Raising a lower bound a few operators at a time: 4 electrons in 5 orbitals of [H₃C···H···AlH₂]⁺ with H1 1.31 Å from C and 1.78 Å from Al, with one electron added

The reacting complex [H₃C···H···AlH₂]⁺, with H1 1.31 Å from C and 1.78 Å from Al, in a straight line. Bond lengths in Å: Al–H8 1.55. We keep 4 electrons in 5 localized RHF/6-31G* orbitals, and freeze the other 20. Filled in the mean field: 1 = σ(C–H1–Al), 2 = σ(Al–H8). Empty: 3 = p(Al), 4 = σ*(Al–H8), 5 = σ*(H1–C).

Let a_p and b_p remove an up and a down electron from orbital p, and E_pq = a_p†a_q + b_p†b_q. Then H = Σ h_pq E_pq + ½ Σ (pq|rs) (E_pq E_rs − δ_qr E_ps) is defined by these rounded integrals, with h_pq = h_qp and (pq|rs) = (qp|rs) = (rs|pq). Any others are set to zero. That can drop small repulsion integrals, apart from their mean field, which we add to h. With that and the rounding, this H is only a model of the active space. Energies are in millihartree.
h11 = −1839, h22 = −1639, h33 = −1135, h44 = −1081, h55 = −1085, h12 = −29, h13 = −45, h14 = −8, h15 = −124, h23 = 47, h24 = 41, h25 = 4, h34 = 131, h35 = 131, h45 = −23
(11|11) = 585, (11|22) = 199, (11|33) = 321, (11|44) = 220, (11|55) = 551, (22|22) = 544, (22|33) = 285, (22|44) = 474, (22|55) = 171, (33|33) = 321, (33|44) = 283, (33|55) = 276, (44|44) = 453, (44|55) = 188, (55|55) = 621
(12|12) = 2, (13|13) = 51, (14|14) = 8, (15|15) = 143, (23|23) = 22, (24|24) = 117, (25|25) = 2, (34|34) = 26, (35|35) = 21, (45|45) = 3
(11|13) = 90, (11|14) = −27, (11|15) = 67, (11|23) = −30, (11|24) = 29, (11|25) = 12, (11|34) = −38, (11|35) = 29, (11|45) = −22, (22|12) = −3, (22|13) = −25, (22|14) = 22, (22|15) = 28, (22|23) = 8, (22|24) = −97, (22|25) = −21, (22|34) = −4, (22|35) = 8, (22|45) = 10, (33|12) = 6, (33|13) = −4, (33|15) = 59, (33|23) = −5, (33|24) = 26, (33|34) = −9, (33|35) = 17, (33|45) = −6, (44|13) = −23, (44|14) = 19, (44|15) = 34, (44|23) = −3, (44|24) = −94, (44|25) = −17, (44|34) = −7, (44|35) = 8, (44|45) = 9, (55|12) = −6, (55|13) = 99, (55|14) = −26, (55|15) = −19, (55|23) = −25, (55|24) = 22, (55|25) = 17, (55|34) = −31, (55|35) = 6, (55|45) = −18
(12|13) = −6, (12|14) = 2, (12|15) = 7, (12|23) = −4, (12|24) = 9, (12|34) = −4, (13|14) = −13, (13|15) = 4, (13|24) = −4, (13|25) = 4, (13|34) = −3, (13|35) = 14, (13|45) = −7, (14|15) = −6, (14|23) = −3, (14|24) = −3, (14|25) = −2, (14|34) = −5, (14|35) = −5, (14|45) = 3, (15|23) = −6, (15|24) = 7, (15|25) = −5, (15|34) = −11, (15|35) = 46, (15|45) = −10, (23|24) = −8, (23|34) = 19, (23|45) = 2, (24|25) = 8, (24|34) = −12, (24|45) = −9, (25|35) = −2, (34|35) = −2, (34|45) = 2, (35|45) = −5

Here we add one electron, and keep the same orbitals and geometry.

E₀ is the lowest energy of this finite-basis H for N↑ = 3 up and N↓ = 2 down electrons. Write u_p = a_p†a_p and d_p = b_p†b_p for the occupations. ⟨H⟩ is linear in the moments, the expectation values of normal-ordered products, which make up the reduced density matrices (RDMs). As H is real, we can take the state to be real, so that a product and its adjoint have the same moment. Minimizing ⟨H⟩ over all values of the moments that meet a chosen set of necessary conditions is a semidefinite program, and gives a lower bound (the variational 2-RDM method, or bootstrap).

The N-representability conditions that we impose are:
- Sum rules: ⟨(N↑ − 3)X⟩ = ⟨(N↓ − 2)X⟩ = 0, where X is 1, a_p†a_q or b_p†b_q.
- Box bounds: a product of occupations has a moment between 0 and 1, and any other moment is within ±0.5.
- ⟨A†A⟩ ≥ 0 for each single operator A that is a product of one or two creators or annihilators.
- The square O†O has ⟨O†O⟩ ≥ 0 for every real combination O of the operators in a chosen basis, so that their moment matrix ⟨A†B⟩ is positive semidefinite. It has a block for each way of changing N↑ and N↓: a†a (with b†b and 1), a†b, b†a, aa, ba, bb, a†a†, a†b†, b†b†, a, b, a† and b†. Complete blocks give the P (pair), Q (hole pair) and G (particle–hole) conditions.

This H is small enough to diagonalize, so we do that first. To make a trial state, we take the main kets of the exact lowest state, and optimize and round their amplitudes. This trial state, which we don't normalize, gives an upper bound. In its kets, pq creates the singlet pair a_p†b_q† + a_q†b_p†, pp creates a_p†b_p†, and a lone p creates a_p†.
ψ = 200|11 22 3⟩ − 123|11 22 5⟩ − 60|11 22 4⟩ − 20|11 44 3⟩ − 20|22 55 3⟩ + 15|13 22 5⟩ + 14|22 55 1⟩ + 12|11 44 5⟩ + 8|11 34 2⟩ − 7|11 33 2⟩ + 7|22 55 4⟩ + 4|11 24 5⟩ + 4|11 44 2⟩ − 4|14 22 5⟩ − 4|15 22 3⟩ − 3|11 23 5⟩ + 3|11 35 2⟩ − 3|11 55 2⟩ + 3|22 33 5⟩ − 2|11 45 3⟩ − 2|13 22 4⟩ − 2|13 44 5⟩ + 2|15 22 4⟩ − 2|22 33 1⟩ − 2|22 44 1⟩ + 2|44 55 3⟩ + |12 34 5⟩ + |22 45 3⟩ + |23 55 1⟩ − |24 55 1⟩
Its energy is U ≈ −5210.843, and its correlation energy, counted from the determinant of its most occupied natural orbitals, is 32. The orbitals hold 1.97, 1.98, 0.69, 0.08 and 0.29 electrons, each rounded separately. By the gap we mean U minus the lower bound, and by a gain or loss a rise or fall of the lower bound. We also solve with complete blocks beforehand, and use that bound and E₀ to judge our progress and decide when to stop.

We start from 83 operators, and add 30 by a quick search that, after each solve, takes the candidate with the highest estimated gain per operator. That gives this basis:
Complete blocks: a, b, a†, b†
Block a†a: all but a3†a2, a4†a1, a4†a3, a4†a5, a5†a2, a5†a3, b2†b1, b3†b2, b4†b1 and b5†b2
Block a†b: a1†b1, a1†b3, a1†b5, a2†b2, a2†b4, a3†b1, a3†b3, a3†b4, a4†b2, a4†b4, a5†b1, a5†b5
Block b†a: b1†a1, b1†a5, b2†a2, b2†a4, b3†a3, b3†a5, b4†a2, b4†a4, b5†a1, b5†a5
Block aa: a5a1, a4a2
Block ba: b1a1, b3a1, b5a1, b2a2, b4a2, b1a3, b2a3, b3a3, b2a4, b3a4, b4a4, b1a5, b5a5
Block bb: b5b1, b4b2
Block a†a†: a1†a5†, a2†a4†
Block a†b†: a1†b1†, a1†b5†, a2†b2†, a2†b4†, a3†b3†, a4†b2†, a4†b4†, a5†b1†, a5†b5†
Block b†b†: b1†b5†, b2†b4†
The bound is then −5229.66.

At each step we look for single operators or small groups that would rule out the current minimizer, and shortlist them, mainly by cheap estimates that use ψ. We try each candidate by solving again, and keep the one that raises the bound most per operator. Those that we show or work through are picked afterwards: the winner, and a sample that favours large gains and violations. Choices are made before rounding, and ties or very near ties are broken arbitrarily. Gains, losses and computed bounds follow from the rounded gaps, so a very small gain or loss shows as zero. Moments, matrix entries, weights and other diagnostics are each rounded from unrounded values, so they can disagree in the last digits, or show as zero when small. Numbers are computed in floating point unless they are called proved. Proved bounds are rounded outwards, and the windows between them come from the printed numbers, as do percentages. By the minimizer we mean the optimal moments, taken near their analytic centre if they aren't unique.

In tables, O combines the new operators, and perhaps some already in the basis, so that its square has a negative average at the minimizer.

Steps 1 to 8, showing only what we keep:
step | gap | add | O | ⟨O†O⟩ | in ψ | gain
1 | 18.82 | a5†a3 | u5 − b2†b3 + 0.6 a5†a3 − 0.6 b2†b4 | −0.073 | 0.028 | 3.96
2 | 14.86 | a4†a1 | b1†b3 + 0.9 a3†a1 − 0.5 a5†a1 − 0.4 a4†a1 | −0.051 | 0.033 | 2.95
3 | 11.91 | a4†a3 | b1†b2 − 0.8 u4 + 0.5 u3 − 0.5 d2 − 0.4 a4†a3 − 0.3 a5†a3 | −0.019 | 0.022 | 2.00
4 | 9.91 | b3†b2 | a2†a4 + 0.8 b1†b5 + 0.5 d3 + 0.1 a5†a1 − 0.1 b3†b2 + 0.1 b4†b2 | −0.0042 | 0.0088 | 1.43
5 | 8.48 | b4†b1 | a2†a4 + 0.6 a1†a5 + 0.4 a3†a4 − 0.3 a3†a5 − 0.1 b4†b1 + 0.1 b4†b2 | −0.0022 | 0.012 | 1.22
6 | 7.26 | a3†a2 | b2†b4 + 0.7 a1†a2 − 0.6 b2†b3 − 0.3 a3†a2 + 0.2 a4†a2 | −0.014 | 0.018 | 0.87
7 | 6.39 | a4†a5 | b1†b5 − 0.9 a4†a5 − 0.5 a4†a3 | −0.024 | 0.037 | 0.83
8 | 5.56 | b5†b2 | a2†a4 − 0.4 b5†b3 + 0.3 a3†a4 − 0.15 a3†a5 + 0.1 b4†b2 + 0.07 b5†b2 | −0.0019 | 0.0042 | 0.90

The dual solution is a certificate: it writes ⟨H⟩ as the bound plus nonnegative terms, such as weighted squares. A term's slack is its value in ψ, so the slacks add up to the gap and show where the bound, or ψ, falls short. In a tight certificate, an operator's square can therefore have a large weight only if the operator nearly annihilates ψ. A certificate's split into squares isn't unique, so squares that we quote in different places can come from different splits. If a square averages to −v at the minimizer, forcing it up to zero should raise the bound by about kv²/2, where k is its stiffness. A new operator often gains more than that, since it allows other squares too. One extra solve gives the stiffness of every square: 1/k = gᵀ(∇²Φ)⁻¹g, where g is the gradient of that average with respect to the independent moments, and Φ = −μ Σ log det is the interior-point solver's barrier, summed over the blocks and scalar inequalities, at the central path's point with μ = gap/200.

Step 9. The gap is 4.66. We try 29 candidates, and show 7.
Terms with most slack, taking at most one from each block: the square of b2†b4 + 0.95 u1 + 0.95 u5 − 0.97 + … with weight 83 has 0.9; the square of b4a4 + 0.7 b3a3 + 0.22 b4a2 − 0.13 b3a1 + … with weight 94 has 0.23.
The off-diagonal moments that lower the minimizer's energy most, relative to ψ, are ⟨a2†b2†b4a4⟩ = −0.097 (−0.092 in ψ; coefficient 234 in ⟨H⟩, counting every term with this moment), ⟨u5b1†b3⟩ = −0.035 (−0.030 in ψ; coefficient 198 in ⟨H⟩), ⟨a3†b2†b3a4⟩ = −0.050 (−0.027 in ψ; coefficient 38 in ⟨H⟩) and ⟨a1†a5⟩ = −0.0648 (−0.0678 in ψ; coefficient −248 in ⟨H⟩).
add | lowest eigenvector of the enlarged matrix | eigenvalue −v | eigenvector's square in ψ | k | kv²/2 | gain
a5†a2 | 0.6 b2†b4 − 0.5 a3†a2 + 0.4 a5†a2 + 0.3 b1†b3 + … | −0.025 | 0.0043 | 1000 | 0.31 | 0.66
b2†b1 | 0.7 b2†b1 + 0.4 a2†a4 + 0.3 a3†a5 + 0.3 a1†a5 + … | −0.027 | 0.0048 | 490 | 0.18 | 0.41
a1†b4 | 0.6 a1†b4 − 0.6 a1†b5 + 0.3 a3†b3 + 0.3 a5†b5 + … | −0.0029 | 0.00051 | 27000 | 0.11 | 0.28
a5†b2 | 0.8 a2†b4 + 0.6 a3†b3 − 0.1 a4†b2 − 0.08 a5†b2 + … | −0.0036 | 0.0022 | 27000 | 0.17 | 0.32
b2†a5 | 0.7 b1†a5 + 0.6 b2†a5 + 0.3 b2†a4 + 0.08 b5†a5 + … | −0.0080 | 0.0030 | 1500 | 0.05 | 0.07
b3a5 | 0.7 b3a5 + 0.6 b4a4 + 0.3 b3a3 + 0.1 b1a5 + … | −0.0049 | 0.0013 | 6300 | 0.08 | 0.11
a5†b4† | 0.9 a2†b2† − 0.4 a1†b1† + 0.2 a2†b4† + 0.06 a5†b4† + … | −0.0029 | 0.0023 | 42000 | 0.18 | 0.27
We keep a5†a2, which moves an electron from σ(Al–H8) to σ*(H1–C). The operator a5†a2 − 1.6 a3†a2 puts an electron into the combination of orbitals φ5 − 1.6φ3 (where φ_p is orbital p), which already holds 0.93 up electrons. So its square averages to only 0.24 in ψ, against 0.72 for a5†a2 alone.

Step 10. The gap is 4.00. We try 31 candidates, and show 11.
(a) The minimizer has ⟨a1†b1†b4a5⟩ = 0.020 (0.003 in ψ; coefficient −12 in ⟨H⟩) and ⟨b4†b5⟩ = 0.0028 (0.0019 in ψ; coefficient −46 in ⟨H⟩). For A = a1†b5, B = a1†b4 and C = a5†b1,
⟨A†A⟩ = ⟨d5⟩ − ⟨u1d5⟩ = 0.0082
⟨A†B⟩ = ⟨b4†b5⟩ − ⟨u1b4†b5⟩ = 0.0009, ⟨B†B⟩ = ⟨d4⟩ − ⟨u1d4⟩ = 0.0034
⟨A†C⟩ = −⟨a1†b1†b5a5⟩ = 0.074, ⟨B†C⟩ = −⟨a1†b1†b4a5⟩ = −0.020, ⟨C†C⟩ = ⟨d1⟩ − ⟨u5d1⟩ = 0.72
So O = A − 0.7B − 0.1C has ⟨O†O⟩ = −0.0018, against 0.00014 in ψ.
Adding a1†b4 would give the enlarged matrix the lowest eigenvalue −0.0030, whose eigenvector's square has stiffness 28000, which suggests a gain of 0.13. It gains 0.31.
(b) The minimizer has ⟨a2†b1†b2a4⟩ = −0.017 (0.000 in ψ; coefficient 18 in ⟨H⟩), ⟨u4⟩ = 0.074, ⟨d1⟩ = 0.982, ⟨d2⟩ = 0.98, ⟨u2u4⟩ = 0.063, ⟨d1d2⟩ = 0.972, ⟨d2d4⟩ = 0 and ⟨a2†b2†b4a4⟩ = −0.095. For O = a2†a4 + 0.8 b2†b1 + 0.1 b4†b2,
⟨O†O⟩ = [⟨u4⟩ − ⟨u2u4⟩] + 0.64[⟨d1⟩ − ⟨d1d2⟩] + 0.01[⟨d2⟩ − ⟨d2d4⟩] + 1.6⟨a2†b1†b2a4⟩ + 0.2⟨a2†b2†b4a4⟩ = 0.011 + 0.006 + 0.010 − 0.027 − 0.019 = −0.019, against 0.0094 in ψ.
Adding b2†b1 would give eigenvalue −0.030 and stiffness 530, so we expect 0.24. It gains 0.47.
Gains from other candidates: b1†a4 → 0.09; b2†a3 → 0.08; b2†a5 → 0.08; b3a5 → 0.20; a2†b1† → 0.11; a3†b1† and a5†b2† → 0.23; a3†b2† → 0.09; a5†b2† → 0.11; a5†b4† → 0.07.
We keep b2†b1, which moves an electron from σ(C–H1–Al) to σ(Al–H8). Since b2†b1 puts an electron into the nearly full σ(Al–H8), it nearly annihilates ψ, and its square averages to only 0.013 there.

Step 11. The gap is 3.53. We try 31 candidates, and show 7.
Slack in each block or other part of the certificate, leaving out any that rounds to zero: a†a 2.79, a†b 0.25, b†a 0.02, ba 0.27, bb 0.01, a†a† 0.05, a†b† 0.14.
The minimizer has ⟨a4†b3†b2a5⟩ = 0.031 (0.016 in ψ; coefficient 4 in ⟨H⟩) and ⟨u5d3⟩ = 0.0076 (0.0045 in ψ). For A = a2†b4, B = a5†b3 and C = a4†b2,
⟨A†A⟩ = ⟨d4⟩ − ⟨u2d4⟩ = 0.0102
⟨A†B⟩ = −⟨a2†b3†b4a5⟩ = −0.0002, ⟨B†B⟩ = ⟨d3⟩ − ⟨u5d3⟩ = 0.0021
⟨A†C⟩ = −⟨a2†b2†b4a4⟩ = 0.096, ⟨B†C⟩ = −⟨a4†b3†b2a5⟩ = −0.031, ⟨C†C⟩ = ⟨d2⟩ − ⟨u4d2⟩ = 0.92
So O = A − 0.9B − 0.13C has ⟨O†O⟩ = −0.0044, against 0.0013 in ψ.
Adding a5†b3 would give eigenvalue −0.0042 and stiffness 14000, so we expect 0.12. It gains 0.22.
Other candidates:
add | eigenvector | −v | in ψ | k | kv²/2 | gain
a1†b4 | 0.6 a1†b5 − 0.6 a1†b4 − 0.3 a5†b5 − 0.2 a3†b3 + … | −0.0028 | 0.00040 | 30000 | 0.12 | 0.29
b1†a3, b1†a4, b3†a2 | 0.8 b1†a5 + 0.5 b1†a3 − 0.2 b1†a4 − 0.1 b2†a4 + … | −0.0030 | 0.0013 | 24000 | 0.11 | 0.21
b3a5 | 0.7 b3a5 + 0.6 b4a4 + 0.3 b3a3 + 0.2 b3a4 + … | −0.0051 | 0.0017 | 10000 | 0.13 | 0.20
b3b2 | 0.9 b4b2 + 0.5 b3b2 + … | −0.0010 | 0.00027 | 150000 | 0.08 | 0.11
a3†a4† | a2†a4† − 0.1 a1†a5† + 0.04 a3†a4† | −0.00039 | 0.00012 | 500000 | 0.04 | 0.08
a3†b4† | 0.8 a1†b1† − 0.5 a2†b4† − 0.3 a2†b2† − 0.06 a3†b4† + … | −0.00095 | 0.00054 | 110000 | 0.05 | 0.07
We keep a1†b4, which moves an electron from σ*(Al–H8) to σ(C–H1–Al) and flips its spin. Since a1†b4 puts an electron into the nearly full σ(C–H1–Al), it nearly annihilates ψ, and its square averages to only 0.0002 there. The new certificate has a1†b4 in the square of a1†b5 − 0.51 a5†b5 + 0.4 a1†b3 − 0.16 a1†b4 + …, with weight 378.

Step 12. The gap is 3.24. We try 29 candidates, and show 10.
(a) The minimizer has ⟨a4†b3†b2a5⟩ = 0.031 (0.016 in ψ; coefficient 4 in ⟨H⟩) and ⟨a2†b3†b4a5⟩ = 0.0000 (0.0014 in ψ; coefficient 0 in ⟨H⟩). For A = a2†b4, B = a5†b3 and C = a4†b2,
⟨A†A⟩ = ⟨d4⟩ − ⟨u2d4⟩ = 0.0101
⟨A†B⟩ = −⟨a2†b3†b4a5⟩ = 0.0000, ⟨B†B⟩ = ⟨d3⟩ − ⟨u5d3⟩ = 0.0025
⟨A†C⟩ = −⟨a2†b2†b4a4⟩ = 0.096, ⟨B†C⟩ = −⟨a4†b3†b2a5⟩ = −0.031, ⟨C†C⟩ = ⟨d2⟩ − ⟨u4d2⟩ = 0.92
So O = A − 0.8B − 0.13C has ⟨O†O⟩ = −0.0042, against 0.0011 in ψ.
Adding a5†b3 would give eigenvalue −0.0040 and stiffness 13000, so we expect 0.10. It gains 0.17.
(b) The minimizer has ⟨a1†b3†b5a4⟩ = 0.0005 (−0.0017 in ψ; coefficient −10 in ⟨H⟩) and ⟨u4d3⟩ = 0.005 (0.001 in ψ). For A = a1†b5, B = a4†b3, C = a4†b4 and D = a5†b1,
⟨A†A⟩ = ⟨d5⟩ − ⟨u1d5⟩ = 0.0079
⟨A†B⟩ = −⟨a1†b3†b5a4⟩ = −0.0005, ⟨B†B⟩ = ⟨d3⟩ − ⟨u4d3⟩ = 0.0042
⟨A†C⟩ = −⟨a1†b4†b5a4⟩ = −0.0006, ⟨B†C⟩ = ⟨b3†b4⟩ − ⟨u4b3†b4⟩ = −0.0028, ⟨C†C⟩ = ⟨d4⟩ − ⟨u4d4⟩ = 0.0016
⟨A†D⟩ = −⟨a1†b1†b5a5⟩ = 0.074, ⟨B†D⟩ = −⟨a4†b1†b3a5⟩ = 0.017, ⟨C†D⟩ = −⟨a4†b1†b4a5⟩ = −0.005, ⟨D†D⟩ = ⟨d1⟩ − ⟨u5d1⟩ = 0.72
So O = A + 0.8B + 0.7C − 0.1D has ⟨O†O⟩ = −0.0030, against 0.0019 in ψ.
Adding a4†b3 would give eigenvalue −0.0028 and stiffness 24000, so we expect 0.09. It gains 0.23.
Gains from other candidates: b1†a3 → 0.04; b4a3 → 0.21; b3a5 → 0.19; b3b2 → 0.13; a3†b1†, a4†b1† and a4†b3† → 0.21; a3†b1†, a4†b1† and a5†b3† → 0.18; a3†b4† → 0.04; a4†b3† → 0.10.
We keep a4†b3, which moves an electron from p(Al) to σ*(Al–H8) and flips its spin. The new certificate has a4†b3 in the square of a4†b4 − 0.73 a2†b4 − 0.39 a2†b2 + 0.34 a4†b3 + 0.12 a4†b2 + …, with weight 174, and its cross terms with a4†b3 supply 14 of the coefficient 94 of ⟨b2†b3⟩ in ⟨H⟩.

Step 13. The gap is 3.01. We try 29 candidates, and show 10.
Off the diagonal, the energy is lowered most by ⟨a2†b2†b4a4⟩ = −0.096 (−0.092 in ψ; coefficient 234 in ⟨H⟩), ⟨b1†b5⟩ = 0.0234 (0.0205 in ψ; coefficient −248 in ⟨H⟩), ⟨a3†b2†b3a4⟩ = −0.045 (−0.027 in ψ; coefficient 38 in ⟨H⟩) and ⟨a2†b2†b3a3⟩ = −0.013 (0.000 in ψ; coefficient 44 in ⟨H⟩).
The minimizer has ⟨u4⟩ = 0.0736 (0.0716 in ψ). For A = a2†a4† and B = a3†a4†,
⟨A†A⟩ = 1 − ⟨u2⟩ − ⟨u4⟩ + ⟨u2u4⟩ = 0
⟨A†B⟩ = −⟨a2†a3⟩ + ⟨u4a2†a3⟩ = −0.0106, ⟨B†B⟩ = 1 − ⟨u3⟩ − ⟨u4⟩ + ⟨u3u4⟩ = 0.26
So O = A + 0.04B has ⟨O†O⟩ = −0.00043, against 0.00014 in ψ.
Adding a3†a4† would give eigenvalue −0.00045 and stiffness 530000, so we expect 0.05. It gains 0.09.
Other candidates:
add | eigenvector | −v | in ψ | k | kv²/2 | gain
a3†b2 | 0.7 a3†b3 − 0.5 a2†b2 − 0.3 a1†b3 − 0.1 a3†b2 + … | −0.0024 | 0.0010 | 46000 | 0.13 | 0.24
a5†b2 | 0.7 a3†b3 − 0.5 a2†b2 + 0.3 a2†b4 − 0.06 a5†b2 + … | −0.0022 | 0.0011 | 45000 | 0.11 | 0.20
a5†b3 | 0.7 a5†b3 − 0.5 a3†b3 − 0.5 a2†b4 + 0.2 a2†b2 + … | −0.0038 | 0.00065 | 13000 | 0.09 | 0.16
b4a3 | 0.6 b4a4 + 0.5 b3a3 + 0.4 b4a3 + 0.4 b4a2 + … | −0.0013 | 0.00069 | 94000 | 0.08 | 0.18
b5a3 | 0.6 b4a4 + 0.5 b5a3 + 0.3 b3a4 − 0.3 b4a2 + … | −0.0014 | 0.00053 | 12000 | 0.01 | 0.02
b3a5 | 0.7 b3a5 + 0.6 b4a4 + 0.3 b3a3 + 0.2 b4a2 + … | −0.0047 | 0.0016 | 8800 | 0.10 | 0.14
a1†a4† | a2†a4† + 0.2 a1†a4† − 0.2 a1†a5† | −0.00043 | 0.00026 | 190000 | 0.02 | 0.04
a1†b4† | 0.7 a2†b2† + 0.6 a2†b4† − 0.4 a1†b1† + 0.2 a1†b4† + … | −0.00046 | 0.00041 | 160000 | 0.02 | 0.03
a4†b3† | 0.9 a2†b2† + 0.3 a5†b1† − 0.3 a4†b2† − 0.04 a4†b3† + … | −0.00088 | 0.0013 | 110000 | 0.04 | 0.09
We keep a3†b2, which moves an electron from σ(Al–H8) to p(Al) and flips its spin.

Step 14. The gap is 2.767. We try 29 candidates, and show 7.
Terms with most slack: the square of d5 + 0.84 u5 − 0.74 b1†b5 − 1.78 + … with weight 66 has 0.43; the square of b4a4 + 0.56 b3a3 − 0.24 b4a2 + 0.15 b3a4 + … with weight 151 has 0.16; the square of a2†b2† + 0.17 a4†b2† + 0.16 a1†b1† − 0.11 a2†b4† + … with weight 207 has 0.14.
The minimizer has ⟨a2†b5†b4a3⟩ = 0.0027 (0.0003 in ψ; coefficient 4 in ⟨H⟩) and ⟨a3†b2†b5a4⟩ = −0.014 (0.000 in ψ; coefficient 0 in ⟨H⟩). For A = a2†b4, B = a3†b5 and C = a4†b2,
⟨A†A⟩ = ⟨d4⟩ − ⟨u2d4⟩ = 0.0102
⟨A†B⟩ = −⟨a2†b5†b4a3⟩ = −0.0027, ⟨B†B⟩ = ⟨d5⟩ − ⟨u3d5⟩ = 0.0051
⟨A†C⟩ = −⟨a2†b2†b4a4⟩ = 0.095, ⟨B†C⟩ = −⟨a3†b2†b5a4⟩ = 0.014, ⟨C†C⟩ = ⟨d2⟩ − ⟨u4d2⟩ = 0.92
So O = A + 0.6B − 0.1C has ⟨O†O⟩ = −0.0027, against 0.0013 in ψ.
Adding a3†b5 would give eigenvalue −0.0032 and stiffness 5600, so we expect 0.029. It gains 0.071.
Other candidates:
add | eigenvector | −v | in ψ | k | kv²/2 | gain
a5†b3 | 0.7 a5†b3 − 0.5 a2†b4 − 0.4 a3†b3 + 0.3 a4†b4 + … | −0.0033 | 0.00079 | 13000 | 0.071 | 0.119
b4a3 | 0.6 b4a4 + 0.4 b3a3 + 0.4 b4a3 + 0.3 b4a2 + … | −0.0011 | 0.00066 | 88000 | 0.053 | 0.125
b3a5 | 0.7 b3a5 + 0.6 b4a4 + 0.4 b3a3 + 0.2 b3a4 + … | −0.0045 | 0.0013 | 9400 | 0.10 | 0.139
a1†a4† | a2†a4† + 0.2 a1†a4† − 0.2 a1†a5† | −0.00034 | 0.00021 | 210000 | 0.012 | 0.028
a3†a4† | a2†a4† − 0.2 a1†a5† + 0.03 a3†a4† | −0.00031 | 0.00010 | 620000 | 0.030 | 0.047
a4†b3† | 0.8 a2†b2† + 0.4 a5†b1† − 0.3 a4†b2† − 0.04 a4†b3† + … | −0.00092 | 0.0012 | 98000 | 0.041 | 0.100
We keep b3a5, which takes a pair from p(Al) and σ*(H1–C). To see why b3a5 and b1a5 go together, note that b3a5|13 22 5⟩ = b1a5|11 22 5⟩. These kets have amplitudes 15 and −123 in ψ, so they cancel in b3a5 + 0.12 b1a5. Its square averages to 0.0011 in ψ, against 0.0045 for b3a5 alone. The new certificate has b3a5 in the square of b3a3 + 0.88 b4a4 + 0.38 b3a5 + 0.1 b1a5 + …, with weight 71.

Step 15. The gap is 2.628. We try 31 candidates.
As a check, we then solve for each operator not yet in block b†a, with these gains: b1†a2 → 0.000; b1†a3 → 0.004; b1†a4 → 0.000; b2†a1 → 0.000; b2†a3 → 0.016; b2†a5 → 0.000; b3†a1 → 0.000; b3†a2 → 0.000; b3†a4 → 0.000; b4†a1 → 0.000; b4†a3 → 0.000; b4†a5 → 0.000; b5†a2 → 0.001; b5†a3 → 0.004; b5†a4 → 0.000.
And for each not yet in block ba: b2a1 → 0.008; b4a1 → 0.008; b1a2 → 0.027; b3a2 → 0.002; b5a2 → 0.001; b4a3 → 0.103; b5a3 → 0.005; b1a4 → 0.012; b5a4 → 0.007; b2a5 → 0.006; b4a5 → 0.025.
And for each not yet in block a†b†: a1†b2† → 0.000; a1†b3† → 0.005; a1†b4† → 0.010; a2†b1† → 0.003; a2†b3† → 0.001; a2†b5† → 0.003; a3†b1† → 0.030; a3†b2† → 0.004; a3†b4† → 0.022; a3†b5† → 0.003; a4†b1† → 0.016; a4†b3† → 0.058; a4†b5† → 0.013; a5†b2† → 0.008; a5†b3† → 0.036; a5†b4† → 0.024.
The best of these is also the best of our candidates. We keep b4a3, which takes a pair from p(Al) and σ*(Al–H8). The new certificate has b4a3 in the square of b4a4 + 0.44 b3a3 + 0.28 b4a3 + 0.25 b3a4 + …, with weight 179, and its cross terms with b4a3 supply 25 of the coefficient 52 of ⟨a3†b4†b3a4⟩ in ⟨H⟩.

Step 16. The gap is 2.525. We try 31 candidates, and show 10.
add | eigenvector | −v | in ψ | k | kv²/2 | gain
a2†b3 | 0.7 a2†b3 + 0.5 a1†b5 − 0.5 a3†b3 + 0.2 a1†b3 + … | −0.0026 | 0.00074 | 10000 | 0.034 | 0.071
a3†b5 | 0.7 a2†b4 + 0.6 a3†b5 + 0.1 a1†b5 − 0.1 a4†b4 + … | −0.0032 | 0.00070 | 4800 | 0.025 | 0.063
a4†b5 | 0.6 a4†b3 + 0.4 a4†b4 − 0.4 a2†b4 + 0.3 a4†b5 + … | −0.00047 | 0.0013 | 51000 | 0.006 | 0.018
a5†b3 | 0.7 a5†b3 − 0.5 a2†b4 + 0.4 a4†b4 − 0.2 a3†b3 + … | −0.0014 | 0.00058 | 23000 | 0.023 | 0.057
b3a2 | 0.5 b3a3 + 0.5 b4a4 + 0.4 b4a3 + 0.4 b3a2 + … | −0.00046 | 0.00079 | 110000 | 0.012 | 0.045
b3b1 | 0.8 b4b2 − 0.5 b3b1 − 0.5 b5b1 | −0.00077 | 0.00050 | 29000 | 0.009 | 0.037
a1†a4† | a2†a4† + 0.2 a1†a4† − 0.07 a1†a5† | −0.00026 | 0.00016 | 290000 | 0.010 | 0.022
a3†a4† | a2†a4† − 0.2 a1†a5† + 0.04 a3†a4† | −0.00034 | 0.00010 | 640000 | 0.037 | 0.055
a3†a4†, a3†a5† | 0.9 a2†a4† + 0.5 a3†a5† + 0.2 a3†a4† − 0.06 a1†a5† | −0.0019 | 0.00065 | 35000 | 0.063 | 0.158
a3†a5†, a4†a5† | 0.8 a2†a4† + 0.6 a3†a5† − 0.2 a4†a5† + … | −0.0021 | 0.00027 | 26000 | 0.057 | 0.113
We keep a3†a4† and a3†a5†. The new certificate has a3†a4† in the square of a2†a4† + 0.13 a3†a5† + 0.09 a3†a4† − 0.04 a1†a5†, with weight 254, and its cross terms with a3†a4† supply −1.7 of the coefficient −4 of ⟨a1†a5†a4a3⟩ in ⟨H⟩.

Step 17. The gap is 2.367. We try 30 candidates, and show 9.
(a) The minimizer has ⟨a4†b3†b2a5⟩ = 0.027 (0.016 in ψ; coefficient 4 in ⟨H⟩) and ⟨u5d3⟩ = 0.0064 (0.0045 in ψ). For A = a2†b4, B = a5†b3 and C = a4†b2,
⟨A†A⟩ = ⟨d4⟩ − ⟨u2d4⟩ = 0.0102
⟨A†B⟩ = −⟨a2†b3†b4a5⟩ = −0.0008, ⟨B†B⟩ = ⟨d3⟩ − ⟨u5d3⟩ = 0.0020
⟨A†C⟩ = −⟨a2†b2†b4a4⟩ = 0.095, ⟨B†C⟩ = −⟨a4†b3†b2a5⟩ = −0.027, ⟨C†C⟩ = ⟨d2⟩ − ⟨u4d2⟩ = 0.92
So O = A − 0.8B − 0.13C has ⟨O†O⟩ = −0.0020, against 0.0011 in ψ.
Adding a5†b3 would give eigenvalue −0.0021 and stiffness 15000, so we expect 0.033. It gains 0.077.
(b) The minimizer has ⟨a2†b2†b1a3⟩ = 0.0010 (−0.0006 in ψ; coefficient −8 in ⟨H⟩) and ⟨a2†b2†b3a3⟩ = −0.008 (0.000 in ψ; coefficient 44 in ⟨H⟩). For A = a2†b2†, B = a3†b1†, C = a4†b4† and D = a3†b3†,
⟨A†A⟩ = 1 − ⟨u2⟩ − ⟨d2⟩ + ⟨u2d2⟩ = 0.01008
⟨A†B⟩ = ⟨a2†b2†b1a3⟩ = 0.0010, ⟨B†B⟩ = 1 − ⟨u3⟩ − ⟨d1⟩ + ⟨u3d1⟩ = 0.0091
⟨A†C⟩ = ⟨a2†b2†b4a4⟩ = −0.0952, ⟨B†C⟩ = ⟨a3†b1†b4a4⟩ = 0.014, ⟨C†C⟩ = 1 − ⟨u4⟩ − ⟨d4⟩ + ⟨u4d4⟩ = 0.925
⟨A†D⟩ = ⟨a2†b2†b3a3⟩ = −0.0077, ⟨B†D⟩ = −⟨b1†b3⟩ + ⟨u3b1†b3⟩ = 0.028, ⟨C†D⟩ = ⟨a3†b3†b4a4⟩ = 0.001, ⟨D†D⟩ = 1 − ⟨u3⟩ − ⟨d3⟩ + ⟨u3d3⟩ = 0.32
So O = A − 0.4B + 0.1C + 0.06D has ⟨O†O⟩ = −0.0013, against 0.0012 in ψ.
Adding a3†b1† would give eigenvalue −0.0024 and stiffness 6900, so we expect 0.020. It gains 0.041.
Gains from other candidates: a2†b3 → 0.057; a3†b5 → 0.068; b2†a3 → 0.016; b1a2 → 0.019; a2†a3† → 0.061; a4†b3† → 0.017; a5†b4† → 0.023.
We keep a5†b3, which moves an electron from p(Al) to σ*(H1–C) and flips its spin.

Step 18. The gap is 2.290. We try 41 candidates, and show 10.
Slack by part: a†a 1.77, a†b 0.23, ba 0.15, bb 0.03, a†a† 0.02, a†b† 0.09.
(a) The minimizer has ⟨a2†b1†b3a5⟩ = −0.017 (−0.001 in ψ; coefficient 8 in ⟨H⟩). For A = a1†b5, B = a2†b3 and C = a5†b1,
⟨A†A⟩ = ⟨d5⟩ − ⟨u1d5⟩ = 0.0075
⟨A†B⟩ = −⟨a1†b3†b5a2⟩ = −0.0002, ⟨B†B⟩ = ⟨d3⟩ − ⟨u2d3⟩ = 0.0014
⟨A†C⟩ = −⟨a1†b1†b5a5⟩ = 0.073, ⟨B†C⟩ = −⟨a2†b1†b3a5⟩ = 0.017, ⟨C†C⟩ = ⟨d1⟩ − ⟨u5d1⟩ = 0.72
So O = A + 0.8B − 0.1C has ⟨O†O⟩ = −0.0020, against 0.00013 in ψ.
Adding a2†b3 would give eigenvalue −0.0024 and stiffness 12000, so we expect 0.035. It gains 0.068.
(b) The minimizer has ⟨a3†a4⟩ = −0.1998 (−0.2016 in ψ; coefficient 262 in ⟨H⟩) and ⟨u4⟩ = 0.0730 (0.0716 in ψ). For A = a2†a4†, B = a2†a3† and C = a3†a4†,
⟨A†A⟩ = 1 − ⟨u2⟩ − ⟨u4⟩ + ⟨u2u4⟩ = 0.00030
⟨A†B⟩ = −⟨a3†a4⟩ + ⟨u2a3†a4⟩ = −0.00077, ⟨B†B⟩ = 1 − ⟨u2⟩ − ⟨u3⟩ + ⟨u2u3⟩ = 0.0028
⟨A†C⟩ = −⟨a2†a3⟩ + ⟨u4a2†a3⟩ = −0.0078, ⟨B†C⟩ = ⟨a2†a4⟩ − ⟨u3a2†a4⟩ = −0.008, ⟨C†C⟩ = 1 − ⟨u3⟩ − ⟨u4⟩ + ⟨u3u4⟩ = 0.26
So O = A + 0.4B + 0.04C has ⟨O†O⟩ = −0.00033, against 0.00018 in ψ.
Adding a2†a3† would give eigenvalue −0.00033 and stiffness 400000, so we expect 0.022. It gains 0.063.
Gains from other candidates: a2†b3, a3†b5 and a4†b1 → 0.163; a3†b5 → 0.054; a5†b4 → 0.061; b1†a3 → 0.004; b4b1 → 0.026; a2†a3† and a4†a5† → 0.074; a2†b1†, a3†b2† and a4†b1† → 0.033; a3†b1† → 0.052.
We keep a2†b3, which moves an electron from p(Al) to σ(Al–H8) and flips its spin. The new certificate has a2†b3 in the square of a3†b3 − 0.7 a2†b3 − 0.58 a2†b4 − 0.57 a2†b2 + …, with weight 35, and its cross terms with a2†b3 supply 28 of the coefficient 94 of ⟨b2†b3⟩ in ⟨H⟩.

Step 19. The gap is 2.222. We try 29 candidates, and show 11.
(a) The minimizer has ⟨a2†b5†b4a3⟩ = 0.0029 (0.0003 in ψ; coefficient 4 in ⟨H⟩) and ⟨a3†b2†b5a4⟩ = −0.012 (0.000 in ψ; coefficient 0 in ⟨H⟩). For A = a2†b4, B = a3†b5 and C = a4†b2,
⟨A†A⟩ = ⟨d4⟩ − ⟨u2d4⟩ = 0.0101
⟨A†B⟩ = −⟨a2†b5†b4a3⟩ = −0.0029, ⟨B†B⟩ = ⟨d5⟩ − ⟨u3d5⟩ = 0.0051
⟨A†C⟩ = −⟨a2†b2†b4a4⟩ = 0.095, ⟨B†C⟩ = −⟨a3†b2†b5a4⟩ = 0.012, ⟨C†C⟩ = ⟨d2⟩ − ⟨u4d2⟩ = 0.92
So O = A + 0.6B − 0.1C has ⟨O†O⟩ = −0.0028, against 0.0013 in ψ.
Adding a3†b5 would give eigenvalue −0.0030 and stiffness 4800, so we expect 0.022. It gains 0.050.
(b) The minimizer has ⟨d4a2†a3⟩ = −0.0005 (−0.0011 in ψ; coefficient −6 in ⟨H⟩) and ⟨a2†b2†b4a4⟩ = −0.0945 (−0.0917 in ψ; coefficient 234 in ⟨H⟩). For A = a2†b4, B = a3†b4, C = a5†b4 and D = a4†b2,
⟨A†A⟩ = ⟨d4⟩ − ⟨u2d4⟩ = 0.01005
⟨A†B⟩ = −⟨d4a2†a3⟩ = 0.00045, ⟨B†B⟩ = ⟨d4⟩ − ⟨u3d4⟩ = 0.00302
⟨A†C⟩ = −⟨d4a2†a5⟩ = −0.00010, ⟨B†C⟩ = −⟨d4a3†a5⟩ = 0.00284, ⟨C†C⟩ = ⟨d4⟩ − ⟨u5d4⟩ = 0.0067
⟨A†D⟩ = −⟨a2†b2†b4a4⟩ = 0.0945, ⟨B†D⟩ = −⟨a3†b2†b4a4⟩ = 0.0136, ⟨C†D⟩ = −⟨a4†b4†b2a5⟩ = −0.0054, ⟨D†D⟩ = ⟨d2⟩ − ⟨u4d2⟩ = 0.923
So O = A + 0.6B − 0.3C − 0.11D has ⟨O†O⟩ = −0.00046, against 0.00023 in ψ.
Adding a5†b4 would give eigenvalue −0.00089 and stiffness 65000, so we expect 0.026. It gains 0.069.
Gains from other candidates: a2†b5 → 0.009; a4†b1 → 0.047; a5†b2 → 0.023; b1†a3 and b4†a3 → 0.011; b4a5 → 0.020; b2b1 → 0.022; a2†a3† → 0.055; a3†b1† → 0.055; a3†b1†, a4†b1† and a4†b3† → 0.110.
We keep a5†b4, which moves an electron from σ*(Al–H8) to σ*(H1–C) and flips its spin. The operator a5†b4 − 1.6 a3†b4 puts an electron into the combination of orbitals φ5 − 1.6φ3, which already holds 0.93 up electrons. So its square averages to only 0.0021 in ψ, against 0.0079 for a5†b4 alone. The new certificate has a5†b4 in the square of a2†b4 + 0.45 a3†b4 − 0.4 a1†b5 + 0.39 a5†b5 − 0.23 a5†b4 + …, with weight 132, and its cross terms with a5†b4 supply −24 of the coefficient −46 of ⟨b4†b5⟩ in ⟨H⟩.

Step 20. The gap is 2.153. We try 39 candidates, and show 6.
add | eigenvector | −v | in ψ | k | kv²/2 | gain
a3†b5 | 0.7 a2†b4 + 0.6 a3†b5 − 0.1 a4†b4 + 0.1 a1†b5 + … | −0.0031 | 0.00057 | 4200 | 0.020 | 0.042
a4†b1 | 0.5 a3†b1 − 0.5 a2†b4 + 0.4 a3†b3 − 0.2 a4†b1 + … | −0.0013 | 0.00057 | 12000 | 0.010 | 0.053
b4a5 | 0.5 b3a3 + 0.5 b4a2 + 0.4 b2a4 − 0.3 b4a5 + … | −0.00045 | 0.00057 | 110000 | 0.011 | 0.028
a2†b5† | 0.8 a2†b2† − 0.4 a2†b4† − 0.3 a5†b1† − 0.2 a2†b5† + … | −0.00030 | 0.00050 | 130000 | 0.006 | 0.016
a3†b1† | 0.8 a2†b2† − 0.6 a3†b1† + 0.3 a2†b4† + 0.1 a5†b1† + … | −0.0028 | 0.0010 | 5700 | 0.022 | 0.051
a5†b4† | 0.7 a1†b1† − 0.5 a2†b4† − 0.4 a2†b2† − 0.021 a5†b4† + … | −0.00030 | 0.00020 | 330000 | 0.015 | 0.030
We keep a4†b1, which moves an electron from σ(C–H1–Al) to σ*(Al–H8) and flips its spin.

Step 21. The gap is 2.100. We try 35 candidates, and show 10.
add | eigenvector | −v | in ψ | k | kv²/2 | gain
a3†b5 | 0.7 a2†b4 + 0.7 a3†b5 − 0.2 a4†b4 + 0.1 a1†b5 + … | −0.0035 | 0.00060 | 3700 | 0.023 | 0.038
b5a3 | 0.7 b4a4 + 0.5 b5a3 + 0.3 b5a5 + 0.2 b3a4 + … | −0.0010 | 0.00041 | 11000 | 0.006 | 0.019
b4a5 | 0.5 b3a3 + 0.5 b4a2 + 0.4 b2a4 − 0.3 b4a5 + … | −0.00046 | 0.00059 | 100000 | 0.011 | 0.027
b2b1 | b5b1 + 0.2 b4b2 + 0.014 b2b1 | −0.00020 | 0.00016 | 290000 | 0.006 | 0.015
b3b1, b4b1, b3b2 | 0.8 b4b2 − 0.5 b3b1 + 0.3 b3b2 − 0.2 b4b1 + … | −0.0015 | 0.00065 | 18000 | 0.020 | 0.102
a2†a3† | 0.9 a2†a4† + 0.3 a2†a3† − 0.2 a1†a5† + 0.1 a3†a5† + … | −0.00028 | 0.00016 | 390000 | 0.015 | 0.044
a1†b4† | 0.6 a1†b1† − 0.6 a2†b4† − 0.4 a2†b2† − 0.2 a1†b4† + … | −0.00024 | 0.00024 | 230000 | 0.007 | 0.016
a3†b1† | 0.7 a2†b2† − 0.6 a3†b1† + 0.3 a2†b4† − 0.1 a1†b1† + … | −0.0028 | 0.0010 | 5800 | 0.023 | 0.048
a3†b2† | 0.8 a2†b2† − 0.4 a1†b1† + 0.3 a3†b2† − 0.2 a1†b5† + … | −0.00038 | 0.00065 | 59000 | 0.004 | 0.017
a4†b1† | 0.8 a2†b2† + 0.5 a4†b2† + 0.2 a4†b1† + 0.2 a1†b5† + … | −0.00043 | 0.00093 | 77000 | 0.007 | 0.022
We keep a3†b1†, which puts a pair into σ(C–H1–Al) and p(Al). The new certificate has a3†b1† in the square of a2†b2† − 0.63 a1†b1† + 0.49 a2†b4† − 0.26 a3†b1† + 0.09 a4†b4† + …, with weight 37, and its cross terms with a3†b1† supply −1.7 of the coefficient −10 of ⟨a3†b1†b4a4⟩ in ⟨H⟩.

Steps 22 to 26, showing only what we keep:
step | gap | add | O | ⟨O†O⟩ | in ψ | gain
22 | 2.052 | b3b1 | b4b2 − 0.6 b3b1 | −0.0015 | 0.0014 | 0.049
23 | 2.003 | a2†a3† | a2†a4† + 0.3 a2†a3† + 0.04 a3†a4† | −0.00027 | 0.000089 | 0.048
24 | 1.955 | a3†b5 | a2†b4 + 0.6 a3†b5 − 0.1 a4†b2 | −0.0038 | 0.0013 | 0.044
25 | 1.911 | b3b2 | b5b1 + 0.8 b4b2 + 0.5 b3b2 | −0.0012 | 0.00038 | 0.038
26 | 1.873 | b4b1 | b5b1 + 0.5 b4b2 − 0.3 b4b1 | −0.00027 | 0.00074 | 0.039

With 27 operators added, the bound is −5212.677 and the gap is 1.834. We stop here, because little is left to gain in this way.

To judge what completing one block would gain, we can add up kv²/2 over the negative eigenvectors that it would have at the last minimizer:
block | lowest eigenvalue | Σ kv²/2 | gain
a†b | −0.0014 | 0.040 | 0.096
b†a | −0.0033 | 0.043 | 0.099
aa | 0.0012 | 0 | 0.000
ba | −0.0016 | 0.034 | 0.081
bb | −0.00039 | 0.006 | 0.025
a†a† | −0.00058 | 0.004 | 0.042
a†b† | −0.0019 | 0.053 | 0.199
b†b† | 0.0016 | 0 | 0.000
Completing every block, which gives all of P, Q and G, would leave a gap of 1.350. Adding the T1 and T2 conditions as well, ⟨O†O + OO†⟩ ≥ 0 for every cubic O, would leave 0.693.

To see which of the first 18 choices still matter, we take each out of the final basis in turn:
operators | gain when added | loss if removed now
a5†a3 | 3.96 | 0.773
a4†a1 | 2.95 | 0.336
a4†a3 | 2.00 | 0.849
b3†b2 | 1.43 | 0.367
b4†b1 | 1.22 | 0.270
a3†a2 | 0.87 | 0.564
a4†a5 | 0.83 | 0.419
b5†b2 | 0.90 | 0.590
a5†a2 | 0.66 | 0.513
b2†b1 | 0.47 | 0.355
a1†b4 | 0.29 | 0.172
a4†b3 | 0.23 | 0.082
a3†b2 | 0.24 | 0.048
b3a5 | 0.139 | 0.125
b4a3 | 0.103 | 0.069
a3†a4†, a3†a5† | 0.158 | 0.175
a5†b3 | 0.077 | 0.113
a2†b3 | 0.068 | 0.079

The sum-of-squares certificate for the conditions that we chose, rounded to rational numbers and verified in exact arithmetic, proves E₀ ≥ −5212.678. These are some of its main squares:
weight | operator | slack
559 | u1 + 0.78 u5 + 0.52 d5 − 1.43 + … | 0.25
429 | b1†b5 + 0.35 a1†a5 + 0.17 b5†b3 + 0.19 + … | 0.14
334 | a2†a4 − 0.36 d2 + 0.31 b2†b4 + 0.31 + … | 0.12
292 | a1†b5 − 0.46 a5†b5 + 0.34 a1†b3 − 0.2 a3†b3 + … | 0.04
287 | a1†a5 − 0.35 d5 + 0.25 a1†a3 + 0.23 u3 + … | 0.08
161 | d5 + 0.77 d1 + 0.63 d4 − 0.89 + … | 0.20
Note that u1|11 22 3⟩ = |11 22 3⟩. So this ket of ψ is annihilated by u1 − 1. Its square averages to 0.014 in ψ, against 1.0 for u1 alone.

With the trial state, we have proved −5212.678 ≤ E₀ ≤ −5210.843, a window of 1.835, or 5.7% of ψ's correlation energy. Our earlier diagonalization gave E₀ ≈ −5211.536, so the lower bound is off by 1.142 and the upper by 0.693.